Ground-state phase diagram of the hard-core lattice gas on the layered tetragonal lattice

The infinite layered tetragonal lattice consists of the integer points (x, y, z), with metric R² = 2x² + 2y² + 3z². Each site has an occupation n = 0 or 1, and H = Σ V nᵢnⱼ − Σ μ nᵢ, counting each pair once, with couplings labelled by symmetry class. No two particles may form a pair of class 1, 2, 3 or 4.

class | R² | example | pairs per site
1 | 2 | (0,0,0) to (1,0,0) | 2
2 | 3 | (0,0,0) to (0,0,1) | 1
3 | 4 | (0,0,0) to (1,1,0) | 2
4 | 5 | (0,0,0) to (1,0,1) | 4
6 | 8 | (0,0,0) to (2,0,0) | 2
7 | 10 | (0,0,0) to (2,1,0) | 4

Bound the ground-state energy per site, E₀, for all real V₆, V₇ and μ.

With spatial averages θ = ⟨n⟩ and P = ⟨nᵢnⱼ⟩, the energy per site is E = −μθ + 2V₆P₆ + 4V₇P₇. An inequality that holds in every state of a small cluster can be averaged over all the cluster's symmetry images. That makes it a linear constraint on these moments in any configuration, periodic or not. Below, a, b, c, … are the values on a cluster's sites, in order, and brackets give the classes of their pairs.

On the right triangle a (0,0,0), b (2,0,0), c (0,1,0) [ac excluded; ab in class 6; bc in 7], the integer N = a−b+c has ⟨N⟩ = θ and ⟨N²⟩ = 3θ − 2P₆ − 2P₇, so N(N−1) ≥ 0 gives L₁ = θ − P₆ − P₇ ≥ 0.
On the triangle a (0,0,0), b (2,1,0), c (1,2,0) [bc excluded; ab, ac in 7], (b+c−a)(b+c−a−1) ≥ 0 gives L₂ = θ − 2P₇ ≥ 0.
On a (0,−1,0), b (1,−1,0), c (−1,0,0), d (0,0,0), e (1,0,0), f (2,0,0), g (−1,1,0), k (0,1,0), l (1,1,0), m (2,1,0), o (0,2,0), p (1,2,0), add these lines, whose means follow the arrows:
  −(a + b + c + f + g + m + o + p) − 2(d + e + k + l) → −16θ
  ak + bl + ce + df + do + ep + gl + km → 8P₆
  af + ag + al + bc + bk + bm + cl + co + dm + dp + eg + eo + fk + fp + gp + mo → 16P₇
Over 79 allowed states the least sum is −2, so L₃ = 1 − 8θ + 4P₆ + 8P₇ ≥ 0.
On a (0,0,0), b (1,0,0), c (2,0,0), d (0,1,0), e (1,1,0), f (2,1,0), g (1,2,0), k (0,0,1), l (1,0,1), m (2,0,1), o (0,1,1), p (1,1,1), r (2,1,1), s (1,2,1), add:
  a + c + k + m − (d + f + o + r) − 2(b + e + l + p) → −8θ
  −2(af + ag + cd + cg + kr + ks + mo + ms) → −16P₇
  bo + br + dl + fl − (ap + cp + ek + em) → 0, in a further class 5, with R² = 7
Over 83 allowed states the least sum is −2, so L₄ = 1 − 4θ − 8P₇ ≥ 0.
On the sites of L₄, add:
  3(a + c + k + m) − 2(b + d + e + f + l + o + p + r) → −4θ
  2(ac + df + km + or) → 8P₆
  −3(af + cd + kr + mo) − 5(ag + cg + ks + ms) → −32P₇
  2(bo + br + dl + fl) + ds + fs + go + gr − 3(ap + cp + ek + em) → 0, in class 5
  2(dr + fo) − 2(am + ck) → 0, in a further class 8, with R² = 11
  ar + co + dm + fk − (as + cs + gk + gm) → 0, in a further class 10, with R² = 13
Over 83 allowed states the least sum is −2, so L₅ = 1 − 2θ + 4P₆ − 16P₇ ≥ 0.

These, with the obvious P₆ ≥ 0 and P₇ ≥ 0, enclose a polytope with 6 vertices. As E is linear, its least value at a vertex bounds E₀ from below.

vertex | k with Lₖ = 0 | θ | P₆ | P₇ | E
I | 1, 2 | 0 | 0 | 0 | 0
II | 1, 3, 4 | 1/4 | 1/4 | 0 | (2V₆ − μ)/4
III | 3, 4, 5 | 1/6 | 0 | 1/24 | (V₇ − μ)/6
IV | 1, 2, 4, 5 | 1/8 | 1/16 | 1/16 | (V₆ + 2V₇ − μ)/8
V | 3 | 1/8 | 0 | 0 | −μ/8
VI | 2, 5 | 1/10 | 0 | 1/20 | (2V₇ − μ)/10

Periodic structures realize these:
I: the empty lattice.
II: particles only at (0,0,0), with periods (1,1,1), (1,−1,1), (−1,1,1) (4-site cell, space group I4/mmm).
III: particles only where x + 2y + 3z ≡ 0 mod 6 (6-site cell, space group C2/m).
IV: particles only at (0,0,0), with periods (2,0,0), (1,2,0), (1,0,2) (8-site cell, space group Fmmm).
V: particles only at (0,0,0), with periods (2,0,1), (0,2,1), (0,2,−1) (8-site cell, space group I4/mmm).
VI: particles only where 4x − 2y + 5z ≡ 0 mod 10 (10-site cell, space group P4/m).

As all 6 are realized, the bound is always exact. A realized vertex is a ground state wherever no adjacent vertex (in brackets) is lower:
I: 2V₆ ≥ μ (II), V₆ + 2V₇ ≥ μ (IV), μ ≤ 0 (V), 2V₇ ≥ μ (VI).
II: μ ≥ 2V₆ (I), 2V₇ + μ ≥ 6V₆ (III), 2V₇ + μ ≥ 3V₆ (IV), μ ≥ 4V₆ (V).
III: 6V₆ ≥ 2V₇ + μ (II), 3V₆ + 2V₇ + μ ≥ 0 (IV), μ ≥ 4V₇ (V), V₇ + 2μ ≥ 0 (VI).
IV: μ ≥ V₆ + 2V₇ (I), 3V₆ ≥ 2V₇ + μ (II), 3V₆ + 2V₇ + μ ≤ 0 (III), μ ≥ 5V₆ + 2V₇ (VI).
V: μ ≥ 0 (I), 4V₆ ≥ μ (II), 4V₇ ≥ μ (III).
VI: μ ≥ 2V₇ (I), V₇ + 2μ ≤ 0 (III), 5V₆ + 2V₇ ≥ μ (IV).

The last table starts from the box in which each moment has its own range, and admits the Lₖ by cluster size. It counts the region's vertices and those that a structure realizes. The searches whose results were kept took 0.3 s, with candidate clusters and inequalities already listed.

inequalities | vertices | realized | relative volume
none | 8 | 1 | 1710
up to 3 sites | 5 | 1 | 213
up to 12 sites | 5 | 3 | 3.33
up to 14 sites | 6 | 6 | 1.00